The spin of six strongly repelling electrons on a seven-site cluster with 12 bonds

The seven sites have one orbital each, and the 12 bonds are 1–2–…–7, 1–3, 1–7, 2–7, 3–7, 4–7 and 5–7. The Hamiltonian is H = −t Σ hᵢⱼ + U Σ nᵢ↑nᵢ↓, where hᵢⱼ = Σσ (c†ᵢσ cⱼσ + h.c.) hops along a bond. Here t = −1, so energies are in units of |t|.

This finite Hubbard model holds six electrons, and E(S) is its lowest energy with total spin S. Which spin does the ground state have at large U, and from which U on can that be proved?

Each U that suffices for the proof is rounded up, as are bounds marked ≤, and any U up to which a trial state wins is rounded down. Ratios and percentages come from the printed numbers.

The one-electron levels are −1.90439, −1.53135, −1 (twice), 0.25139, 1.46826 and 3.71609. The fully polarized state fills the lowest six, for an energy of −3.7161 at any U. There is one hole, and the product of the matrix elements −t is positive around every loop, so Nagaoka's theorem puts that state among the lowest at U = ∞. Let T be the hopping, P project on states with no doubly occupied site, and Q = 1 − P. At U = ∞ only PTP is left.

S | multiplets in P | in Q | lowest of T | lowest of PTP
0 | 35 | 455 | −8.8715 | −3.4979
1 | 63 | 525 | −8.8715 | −3.6018
2 | 35 | 105 | −7.0887 | −3.6664
3 | 7 | 0 | −3.7161 | −3.7161

The septet wins at U = ∞, and since that state feels no repulsion, its energy E* ≈ −3.7161 is an upper bound at every U. For another spin, let γ be the height of PTP above E*, and κ the depth of T below E*, so that Q(H − E*)Q ≥ U − κ. With B = QTP, the Schur complement shows that this spin lies above E* once U > κ + ‖B(PTP − E*)⁻¹B†‖, and more crudely once U > κ + ‖B‖²/γ. For S = 2 the crude value is about 3.3726 + 16.83/0.0497. Keeping all of QHQ gives the exact U at which the spin passes E*. Each value is rounded up and verified (0.3 s in all), and covers every larger U.

S | κ | γ | ‖B‖² | U that suffices: crude | with the resolvent | with all of QHQ
0 | 5.1554 | 0.2182 | 24.99 | 120 | 50.3 | 44
1 | 5.1554 | 0.1143 | 22.96 | 207 | 66.4 | 60.1
2 | 3.3726 | 0.0497 | 16.83 | 343 | 79.8 | 75.2

So the ground state is a septet for every U ≥ 75.2. The crude test asks for 4.6 times that, and the resolvent for 1.06 times. Trial states show where full polarization fails. Moving the top electron to the lowest orbital with its spin reversed gains 3.3727, and costs U times the double occupancy Σ⟨nᵢ↑⟩⟨nᵢ↓⟩ = 2×0.711×0.079 + 0.724×0.106 + 0.819×0.301 + 0.601×0.052 + 0.742×0.143 + 0.692×0.240 ≈ 0.739. A Gutzwiller factor g on the doubly occupied amplitudes trades one for the other.

g | ⟨T⟩ − E* ≤ | double occupancy ≤ | beats E* for U <
1 | −3.3726 | 0.73900 | 4.56
0.7 | −3.2012 | 0.58113 | 5.50
0.5 | −2.7071 | 0.41447 | 6.53
0.3 | −1.5972 | 0.20308 | 7.86
0.2 | −0.7588 | 0.10174 | 7.45
0.1 | 0.2087 | 0.02754 | never

The best state with one reversed spin beats E* up to U = 75.1. The threshold for full polarization therefore lies between 75.1 and 75.2. The table's best Gutzwiller state gets to 10% of the latter. Uncertified values of E(S) − E*, for the spins that depend on U, are:

U | S = 0 | S = 1 | S = 2
2 | −3.059 | −3.211 | −2.075
5 | −1.549 | −1.618 | −0.955
10 | −0.718 | −0.679 | −0.390
20 | −0.259 | −0.232 | −0.147
50 | 0.026 | −0.023 | −0.026
100 | 0.122 | 0.046 | 0.013
200 | 0.170 | 0.080 | 0.031

Other electron numbers N < 7 go the same way.

N | E* | other S | κ | γ | ‖B‖² | U with the resolvent | with all of QHQ
2 | −3.4357 (S = 1) | 0 | 0.3731 | 0.0951 | 16.23 | 12.5 | 8.67
3 | −4.4357 (S = 3/2) | 1/2 | 0.9044 | 0.0544 | 17.52 | 28.3 | 24.4
4 | −5.4357 (S = 2) | 0 | 1.4358 | 0.5119 | 23.48 | 8.9 | 4.26
4 | the same | 1 | 0.9044 | 0.1944 | 18.00 | 11.8 | 7.96
5 | −5.1843 (S = 5/2) | 1/2 | 2.6872 | 0.3065 | 24.06 | 17.8 | 12.8
5 | the same | 3/2 | 2.1558 | 0.1164 | 17.59 | 46 | 42